Order of two Bloch levels at Γ in a square lattice with plane group p4

A particle in the infinite continuum has H = −∇² + V, with

V = −0.6 C₁ − 0.5 C₂ − 0.3 C₃
C₁ = cos x + cos y
C₂ = cos x cos y
C₃ = cos(2x + y) + cos(x − 2y)

Lengths are in units of a/2π and energies of (2πħ/a)²/2m, for a square of side a. Reciprocal vectors G = (h, j) have integer entries, and |G|² = h² + j².

At Bloch vector k = (0, 0), sector A is even under (x, y) → (−y, x). Sector B is odd under (−y, x). Bound their lowest levels, E_A and E_B, and Δ = E_B − E_A.

Bounds are rounded outwards (lower ones down, upper ones up). Percentages, and bounds on Δ for this V, come from the printed numbers.

Term by term, V ≥ v = −(0.6×2 + 0.5×1 + 0.3×2) = −2.3.

Sector A has symmetrized waves of kinetic energy 0, 1, 2, …, of which eight are needed.

function | kinetic energy t | mean square
f₁ = 1 | 0 | 1
f₂ = cos x + cos y | 1 | 1
f₃ = cos x cos y | 2 | 1/4
f₄ = cos 2x + cos 2y | 4 | 1
f₅ = cos(2x + y) + cos(x − 2y) | 5 | 1
f₆ = cos(2x − y) + cos(x + 2y) | 5 | 1
f₇ = cos 2x cos 2y | 8 | 1/4
f₈ = cos(3x + y) + cos(x − 3y) | 10 | 1

C₁f₁ = f₂
C₂f₁ = f₃
C₃f₁ = f₅
Vf₁ = −0.6 f₂ − 0.5 f₃ − 0.3 f₅
C₁f₂ = f₁ + 2 f₃ + (1/2) f₄
C₂f₂ = (1/2) f₂ + (1/4) f₅ + (1/4) f₆
C₃f₂ = f₃ + (1/2) f₄ + f₇ + (1/2) f₈
Vf₂ = −0.6 f₁ − 0.25 f₂ − 1.5 f₃ − 0.45 f₄ − 0.125 f₅ − 0.125 f₆ − 0.3 f₇ − 0.15 f₈

So f₁ has energy θ = 0, and squared couplings (after normalization) w₂ = 0.6² = 0.36, w₃ = 0.5²/4 = 0.0625 and w₅ = 0.3² = 0.09. Orthogonal to f₁ and f₂, H ≥ t + v ≥ 2 − 2.3 = −0.3. So E = −1.01 is a lower bound if the Schur complement of H − E on f₁ and f₂ is nonnegative. Each other function lowers that by at most the product of its couplings over t + v − E, which leaves [[a, b], [b, c]], with
a = 1.01 − 0.0625/0.71 − 0.09/3.71 ≥ 0.897
c = 1.76 − 0.5625/0.71 − 0.2025/2.71 − 0.03125/3.71 − 0.0225/6.71 − 0.0225/8.71 ≥ 0.878
|b| = |−0.6 − 0.1875/0.71 − 0.0375/3.71| ≤ 0.875
As a > 0 and ac ≥ b², E_A ≥ −1.01. From above, f₁ + u f₂ has energy (−1.2 u + 0.75 u²)/(1 + u²), and u = 0.55 gives E_A ≤ −0.33.

Sector B starts at t = 1, 2, 4, …, of which nine are needed.

function | t | mean square
g₁ = cos x − cos y | 1 | 1
g₂ = sin x sin y | 2 | 1/4
g₃ = cos 2x − cos 2y | 4 | 1
g₄ = cos(2x + y) − cos(x − 2y) | 5 | 1
g₅ = cos(2x − y) − cos(x + 2y) | 5 | 1
g₆ = sin 2x sin 2y | 8 | 1/4
g₇ = cos 3x − cos 3y | 9 | 1
g₈ = cos(3x + y) − cos(x − 3y) | 10 | 1
g₉ = cos(3x + 2y) − cos(2x − 3y) | 13 | 1

C₁g₁ = (1/2) g₃
C₂g₁ = −(1/2) g₁ + (1/4) g₄ + (1/4) g₅
C₃g₁ = −g₂ − (1/2) g₃ + g₆ + (1/2) g₈
Vg₁ = 0.25 g₁ + 0.3 g₂ − 0.15 g₃ − 0.125 g₄ − 0.125 g₅ − 0.3 g₆ − 0.15 g₈
C₁g₂ = −(1/4) g₄ + (1/4) g₅
C₂g₂ = (1/4) g₆
C₃g₂ = −(1/4) g₁ − (1/4) g₅ + (1/4) g₇ − (1/4) g₉
Vg₂ = 0.075 g₁ + 0.15 g₄ − 0.075 g₅ − 0.125 g₆ − 0.075 g₇ + 0.075 g₉

Here θ = 1 + 0.25 = 1.25, and w₂ = 0.3²/4 = 0.0225, w₃ = 0.15² = 0.0225, w₄ = 0.125² = 0.015625, w₅ = 0.125² = 0.015625, w₆ = 0.3²/4 = 0.0225 and w₈ = 0.15² = 0.0225. Keeping g₁ and g₂, with E = 1.14 below 4 − 2.3:
a = 0.11 − 0.0225/0.56 − 0.03125/1.56 − 0.0225/4.56 − 0.0225/6.56 ≥ 0.041
c = 0.215 − 0.028125/1.56 − (1/256)/4.56 − 0.005625/5.56 − 0.005625/9.56 ≥ 0.194
|b| = |0.075 + 0.009375/1.56 − 0.009375/4.56| ≤ 0.079
As a > 0 and ac ≥ b², E_B ≥ 1.14. From above, g₁ + u g₂ has energy (1.25 + 0.15 u + 0.5 u²)/(1 + 0.25 u²), and u = −0.39 gives E_B ≤ 1.23.

So far 1.47 ≤ Δ ≤ 2.24, which already puts A lower. Now let P project on a sector's n functions of least kinetic energy, listed above or not. Ritz's upper bound ignores the rest. Schur's lower bound keeps the couplings to them, but lowers V to −2.3 among them. Aronszajn's lowers W = V + 2.3 ≥ 0 to WP(PWP)⁻¹PW, and also bounds the second level, which Temple's inequality needs.

sector | n | Ritz (upper) | Schur | Aronszajn | Temple | (upper − best lower)/splitting | time
A | 1 | 0.00 | −1.55 | −1.41 | no bound | 81% | 4 ms
A | 3 | −0.480 | −0.584 | −0.569 | −0.724 | 5.1% | 3 ms
A | 7 | −0.5431 | −0.5464 | −0.5463 | −0.5631 | 0.18% | 4 ms
A | 16 | −0.545815 | −0.545830 | −0.545830 | −0.546002 | 0.00086% | 5 ms
B | 1 | 1.25 | −0.32 | −0.31 | no bound | 90% | 3 ms
B | 3 | 1.214 | 1.173 | 1.175 | 1.084 | 2.2% | 3 ms
B | 7 | 1.1988 | 1.1942 | 1.1943 | 1.1610 | 0.26% | 3 ms
B | 17 | 1.19540198 | 1.19540132 | 1.19540132 | 1.19538186 | 3.8×10⁻⁵% | 4 ms

Hence 1.74121632 ≤ Δ ≤ 1.74123198, and A is lower. Among all the levels at this k (uncertified), E_A is band 1 and E_B is band 5.

First-order perturbation theory gives Δ = 1.25. Second order gives 0 − 0.36/1 − 0.0625/2 − 0.09/5 ≈ −0.4093 for A, which is provably too high, by about 7.8% of |Δ|. For B it gives 1.25 − 0.0225/1 − 0.0225/3 − 0.03125/4 − 0.0225/7 − 0.0225/9 ≈ 1.2065, which is provably too high, by about 0.64% of |Δ|.

By Hellmann–Feynman, ⟨C⟩ is a level's slope in that term's amplitude. Every term has mean 0 in f₁. The means in the converged states are uncertified, and the last column is proved.

term | mean in state A | in g₁ | in state B | Δ without the term
C₁ | 1.25 | 0 | 0.07 | [1.24, 1.25]
C₂ | 0.42 | −1/2 | −0.44 | [1.32, 1.33]
C₃ | 0.35 | 0 | 0.17 | [1.66, 1.67]